H in a slab of width 3.4 and in an electric field of 0.08, m = 1: a lower bound from the local energy, built term by term

An electron moves at distance r from a nucleus of charge 1 fixed at the origin. An electric field of 0.08 is parallel to z. A hard wall confines it to −0.4 ≤ z ≤ 3. E is the lowest level with angular momentum 1 about the z axis. In atomic units
  H = −∇²/2 + V, with V = 2z/25 − 1/r.
A large variational calculation gives E ≈ 0.365770 (computed). The task is to prove a lower bound without a basis set.

The configurations are |z| ≤ r with −0.4 ≤ z ≤ 3. The lowest state is unique and has no nodes beyond those that its symmetry forces, so it is χ times a function of r and z, where χ = x + iy. As ∇²χ = 0, ∇²(χf) = χΔf, where Δf = ∇²f + 2∇χ·∇f/χ. Then
  |∇r|² = 1, |∇z|² = 1, ∇r·∇z = z/r, Δr = 4/r, Δz = 0.

The local energy of φ = χ exp(−S) is
  W = Hφ/φ = V + ΔS/2 − |∇S|²/2.
For any state ψ of this form, integration by parts gives ⟨ψ|H − W|ψ⟩ = ∫|∇ψ − ψ∇φ/φ|²/2 ≥ 0, so E ≥ inf W (Barta's inequality). Here S must be finite inside the region. It may have cusps, but no kink across a surface, which would add a delta function to W. W is concave in the coefficients of S, so optimizing them is a convex problem with one constraint for each configuration, and only a few constraints are active. Adding a multiple of f to S changes W at the rate Δf/2 − ∇S·∇f. It can raise the best bound by at most its coefficient times the sum of these rates, weighted by the active constraints' Lagrange multipliers. Limits are for ε → 0⁺. Where W diverges, the constraint is that its leading coefficient is not negative, and the rates are those of that coefficient. The rates use the printed coefficients. Multipliers and optimized values are only computed. The multipliers add up to 1, apart from those where W diverges, and negligible ones are left out. “Proved” means that W ≥ the bound, with its denominators cleared, was verified rigorously for all configurations by Bernstein subdivision. Proved bounds are rounded down, and the gaps and their percentages come from the bounds and E as printed.

Start with S = αr + βz + γ ln(0.4 + z) + δ ln(3 − z), for which
  W = (2α − 1)/r − α²/2 + 2z/25 − γ/(2(0.4 + z)²) − δ/(2(3 − z)²) − (β + γ/(0.4 + z) − δ/(3 − z))²/2 − αz(β + γ/(0.4 + z) − δ/(3 − z))/r.
With δ = −0.9, γ = −0.8, β = −0.13 and α = 0.52, E ≥ 0.222 is proved, which leaves a gap of 0.14 to the computed E.
At the optimum, the active constraints are:
  (1) r = 1/ε + 0.86, z = 0.86 (far away, at 90° to +z): multiplier 0.68
  (2) r = 2.26, z = 2.26 (along +z): multiplier 0.28
  (3) r = 0.12, z = −0.12 (along −z): multiplier 0.04
Constraint (1) lies on r = 1/ε + z, where
  W → −α²/2 + 2z/25 − γ/(2(0.4 + z)²) − δ/(2(3 − z)²) − (β + γ/(0.4 + z) − δ/(3 − z))²/2.

Each new term comes from a scan of simple ones, with constants sized from the variational wave function. Every candidate in turn is added, with all the coefficients roughly optimized, and one is picked by how much of the gap it closes, with a penalty for a long Δf. The other candidates shown are sampled afterwards, favouring those that gain, but leaving out any that beat it or nearly tie. Pairs of the candidates shown are tried too, though some may be skipped. A pair is kept only if it looks clearly better than those tried that include the term picked and have no tiny coefficient. The search also tries dropping a term that it added earlier, or changing any constant in it. These tries are reported only when they are adopted.

Round 1. About 45 candidates are tried for a term ηf, including these:
  f = z²/(2 + r)², Δf = 2/(2 + r)² − 16z²/(r(2 + r)³) + 6z²/(2 + r)⁴.
  f = ln(1 + r − z), Δf = 4/(r(1 + r − z)) − 2/(1 + r − z)² + 2z/(r(1 + r − z)²).
  f = z/(2 + r)², Δf = 6z/(2 + r)⁴ − 12z/(r(2 + r)³).
  f = ln(2 + r), Δf = 4/(r(2 + r)) − 1/(2 + r)².
With all the coefficients optimized again:
  f | rates at (1), (2), (3) | weighted sum | best η | bound
  z²/(2 + r)² | 0, −0.28, −0.038 | −0.080 | −1.4 | 0.282
  ln(1 + r − z) | 0, 0.88, 6.9 | 0.52 | 0.21 | 0.276
  z/(2 + r)² | 0, −0.053, 1.2 | 0.033 | 0.66 | 0.239
  ln(2 + r) | 0, −0.13, 6.2 | 0.21 | 0.47 | 0.265
Keep z²/(2 + r)², so that S = αr + βz + γ ln(0.4 + z) + δ ln(3 − z) + ηz²/(2 + r)².
With η = −1.4, δ = −0.96, γ = −0.96, β = 0.03 and α = 0.542, E ≥ 0.281 is proved, which leaves a gap of 0.085.
At the optimum, the active constraints are:
  (1) r = 5.22, z = 1.19 (at 77° to +z): multiplier 0.944
  (2) r = 0.16, z = −0.16 (along −z): multiplier 0.03
  (3) r = 2.74, z = 2.74 (along +z): multiplier 0.02
  (4) r = 1/ε + 1, z = 1 (far away, at 90° to +z): W → −α²/2 − β²/2 − 5βγ/7 + βδ/2 − 25γ²/98 + 5γδ/14 − δ²/8 − 25γ/98 − δ/8 + 2/25, multiplier 0.006
Constraint (2) lies on r = −z, where
  W = (1 − 2α)/z + 2z/25 + η/(2 − z)² + 8ηz/(2 − z)³ + 3ηz²/(2 − z)⁴ − γ/(2(0.4 + z)²) − δ/(2(3 − z)²) − (α − β − 2ηz/(2 − z)² − 2ηz²/(2 − z)³ − γ/(0.4 + z) + δ/(3 − z))²/2.

Round 2. About 40 candidates are tried for a term ζf, including these:
  f = z/(10 + r²), Δf = 8r²z/(10 + r²)³ − 14z/(10 + r²)².
  f = z²/r, Δf = 2/r − 6z²/r³.
  f = ln(2 + r).
  f = z², Δf = 2.
  f = z³/(10 + r)², Δf = 6z/(10 + r)² − 20z³/(r(10 + r)³) + 6z³/(10 + r)⁴.
  f = z⁴/(2 + r), Δf = 12z²/(2 + r) − 12z⁴/(r(2 + r)²) + 2z⁴/(2 + r)³.
With all the coefficients optimized again:
  f | rates at (1), (2), (3), (4) | weighted sum | best ζ | bound
  z/(10 + r²) | 0.00073, 0.42, −0.078, 0 | 0.012 | 1.4 | 0.292
  z²/r | 0.18, −17, −4.5, 0 | −0.43 | −0.042 | 0.292
  ln(2 + r) | −0.030, 3.8, −0.67, 0 | 0.072 | 0.24 | 0.287
  z² | 0.96, −0.32, −20, 1.4 | 0.51 | 0.079 | 0.310
  z³/(10 + r)² | 0.015, −0.0014, −0.44, 0 | 0.0053 | 1.4 | 0.286
  z⁴/(2 + r) | 1.14, 0.0352, −52.1, 0 | 0.035 | no gain (meaning under about 1% of what is left to gain)
Keep z², so that S = αr + βz + γ ln(0.4 + z) + δ ln(3 − z) + ηz²/(2 + r)² + ζz².
With ζ = 0.08, η = −2, δ = −0.8, γ = −0.9, β = −0.102 and α = 0.567, E ≥ 0.307 is proved, which leaves a gap of 0.059.
At the optimum, the active constraints are:
  (1) r = 3.75, z = 0.85 (at 77° to +z): multiplier 0.66
  (2) r = 6, z = 2 (at 71° to +z): multiplier 0.24
  (3) r = 2.62, z = 2.62 (along +z): multiplier 0.05
  (4) r = 1/ε + 1, z = 1 (far away, at 90° to +z): multiplier 0.03
  (5) r = 0.17, z = −0.17 (along −z): multiplier 0.02
Constraint (3) lies on r = z, where
  W = (2α − 1)/z + ζ + 2z/25 + η/(2 + z)² − 8ηz/(2 + z)³ + 3ηz²/(2 + z)⁴ − γ/(2(0.4 + z)²) − δ/(2(3 − z)²) − (α + β + 2ζz + 2ηz/(2 + z)² − 2ηz²/(2 + z)³ + γ/(0.4 + z) − δ/(3 − z))²/2.

Round 3. About 40 candidates are tried for a term κf, including these:
  f = z²/(5 + r)², Δf = 2/(5 + r)² − 16z²/(r(5 + r)³) + 6z²/(5 + r)⁴.
  f = z/(2 + r)².
  f = z⁴/(5 + r)², Δf = 12z²/(5 + r)² − 24z⁴/(r(5 + r)³) + 6z⁴/(5 + r)⁴.
  f = ln(10 + r²), Δf = 10/(10 + r²) − 4r²/(10 + r²)².
  f = z/(10 + r²).
  f = ln(2 + r + z), Δf = 4/(r(2 + r + z)) − 2/(2 + r + z)² − 2z/(r(2 + r + z)²).
  f = 1/(1 + r − z), Δf = −4/(r(1 + r − z)³).
With all the coefficients optimized again:
  f | rates at (1), (2), (3), (4), (5) | weighted sum | best κ | bound
  z²/(5 + r)² | 0.0185, −0.0140, −0.171, 0, −0.0243 | −0.00019 | no gain
  z/(2 + r)² | 0.0082, −0.0076, −0.028, 0, 1.3 | 0.028 | 1.7 | 0.335
  z⁴/(5 + r)² | 0.064, 0.0064, −2.3, 0, 0.0030 | −0.071 | −0.26 | 0.321
  ln(10 + r²) | 0.0072, −0.13, −0.52, 0, 0.35 | −0.045 | −0.086 | 0.311
  z/(10 + r²) | 0.010, −0.011, −0.077, 0, 0.43 | 0.0087 | 2.2 | 0.325
  ln(2 + r + z) | 0.022, −0.13, −0.62, 0, 5.9 | 0.070 | 0.32 | 0.320
  1/(1 + r − z) | 0.042, −0.00053, −0.76, 0, −0.18 | −0.014 | no gain
Keep z/(2 + r)², so that S = αr + βz + γ ln(0.4 + z) + δ ln(3 − z) + ηz²/(2 + r)² + ζz² + κz/(2 + r)².
With κ = 1.7, ζ = 0.08, η = −1.8, δ = −0.8, γ = −0.999, β = −0.097 and α = 0.523, E ≥ 0.333 is proved, which leaves a gap of 0.033.
At the optimum, the active constraints are:
  (1) r = 2.6, z = 0.82 (at 72° to +z): multiplier 0.6097
  (2) r = 4.09, z = 2.17 (at 58° to +z): multiplier 0.19
  (3) r = 1/ε + 0.54, z = 0.54 (far away, at 90° to +z): multiplier 0.14
  (4) r = 2.55, z = 2.55 (along +z): multiplier 0.06
  (5) r = 0.37, z = −0.37 (along −z): multiplier 0.0003

Round 4. About 40 candidates are tried for a term νf, including these:
  f = ln(3 + r − z), Δf = 4/(r(3 + r − z)) − 2/(3 + r − z)² + 2z/(r(3 + r − z)²).
  f = z⁴/(5 + r)².
  f = ln(5 + r + z), Δf = 4/(r(5 + r + z)) − 2/(5 + r + z)² − 2z/(r(5 + r + z)²).
  f = z⁴, Δf = 12z².
With all the coefficients optimized again:
  f | rates at (1), (2), (3), (4), (5) | weighted sum | best ν | bound
  ln(3 + r − z) | −0.012, 0.089, 0, 0.26, −17 | 0.020 | 0.19 | 0.337
  z⁴/(5 + r)² | 0.078, −0.16, 0, −1.7, −0.20 | −0.085 | −0.23 | 0.347
  ln(5 + r + z) | 0.0662, −0.135, 0, −0.352, 1.08 | −0.0061 | −0.12 | 0.336
  z⁴ | 4.7, −11, 2.2, −98, −5.9 | −4.8 | −0.0032 | 0.343
Keep z⁴/(5 + r)², so that S = αr + βz + γ ln(0.4 + z) + δ ln(3 − z) + ηz²/(2 + r)² + ζz² + κz/(2 + r)² + νz⁴/(5 + r)².
With ν = −0.23, κ = 1.3, ζ = 0.086, η = −1.5, δ = −0.986, γ = −0.98, β = −0.2 and α = 0.509, E ≥ 0.3463 is proved, which leaves a gap of 0.019.
At the optimum, the active constraints are:
  (1) r = 3.95, z = 1.86 (at 62° to +z): multiplier 0.448
  (2) r = 2.34, z = 0.82 (at 69° to +z): multiplier 0.4
  (3) r = 1/ε + 0.27, z = 0.27 (far away, at 90° to +z): multiplier 0.14
  (4) r = 2.8, z = 2.8 (along +z): multiplier 0.009
  (5) r = 0.29, z = −0.29 (along −z): multiplier 0.003

Round 5. About 35 candidates are tried for a term τf, including these:
  f = z²/(10 + r)², Δf = 2/(10 + r)² − 16z²/(r(10 + r)³) + 6z²/(10 + r)⁴.
  f = 1/(20 + r + z), Δf = −80/(r(20 + r + z)³).
  f = z/(50 + r²), Δf = 8r²z/(50 + r²)³ − 14z/(50 + r²)².
  f = ln(50 + r²), Δf = 10/(50 + r²) − 4r²/(50 + r²)².
  f = 1/(10 + r − z), Δf = −40/(r(10 + r − z)³).
  f = rz, Δf = 6z/r. It makes ε²W → −τ²/2 at r = 1/ε, z = 0, so τ = 0.
  f = 1/(5 + r + z), Δf = −20/(r(5 + r + z)³).
With all the coefficients optimized again:
  f | rates at (1), (2), (3), (4), (5) | weighted sum | best τ | bound
  z²/(10 + r)² | −0.0071, 0.0089, 0, −0.14, −0.041 | −0.0010 | −5.3 | 0.3505
  1/(20 + r + z) | 0.0014, −0.0013, 0, 0.014, −0.017 | 0.00018 | 17 | 0.3493
  z/(50 + r²) | −0.0095, 0.0041, 0, −0.068, 0.18 | −0.0027 | −3.3 | 0.3529
  ln(50 + r²) | −0.017, 0.058, 0, −0.40, −0.0049 | 0.012 | 0.19 | 0.3490
  1/(10 + r − z) | −0.0022, −0.00075, 0, −0.0071, 0.10 | −0.0010 | −7.0 | 0.3507
  1/(5 + r + z) | 0.0093, −0.0073, 0, 0.086, −0.28 | 0.0012 | 0.45 | 0.3476
Keep z/(50 + r²), so that S = αr + βz + γ ln(0.4 + z) + δ ln(3 − z) + ηz²/(2 + r)² + ζz² + κz/(2 + r)² + νz⁴/(5 + r)² + τz/(50 + r²).
With τ = −3, ν = −0.23, κ = 1.6, ζ = 0.08, η = −1.29, δ = −0.99, γ = −0.982, β = −0.174 and α = 0.519, E ≥ 0.3524 is proved, which leaves a gap of 0.013.

So far, S = 0.519r − 0.174z − 0.982 ln(0.4 + z) − 0.99 ln(3 − z) − 1.29z²/(2 + r)² + 0.08z² + 1.6z/(2 + r)² − 0.23z⁴/(5 + r)² − 3z/(50 + r²)
gives E ≥ 0.3524. The gap is 9.3% of the first one. Optimized, all the terms give 0.3529, and leaving out one that was added earlier would give:
  without z²/(2 + r)²: 0.327
  without z²: 0.311
  without z/(2 + r)²: 0.321
  without z⁴/(5 + r)²: 0.338

The search went further. Those steps are left out, as each gained little or was not proved, but they did lead to a better bound. The best one proved is E ≥ 0.356, which leaves a gap of 0.0098, and comes from
  S = 0.537r − 0.0714z − 0.992 ln(0.4 + z) − 0.984 ln(3 − z) − 0.5z²/(1 + r)² + 0.062z² + 2.2z/(2 + r)² − 0.21z⁴/(5 + r)² − 10z/(50 + r²) − 0.08 ln(10 + r²).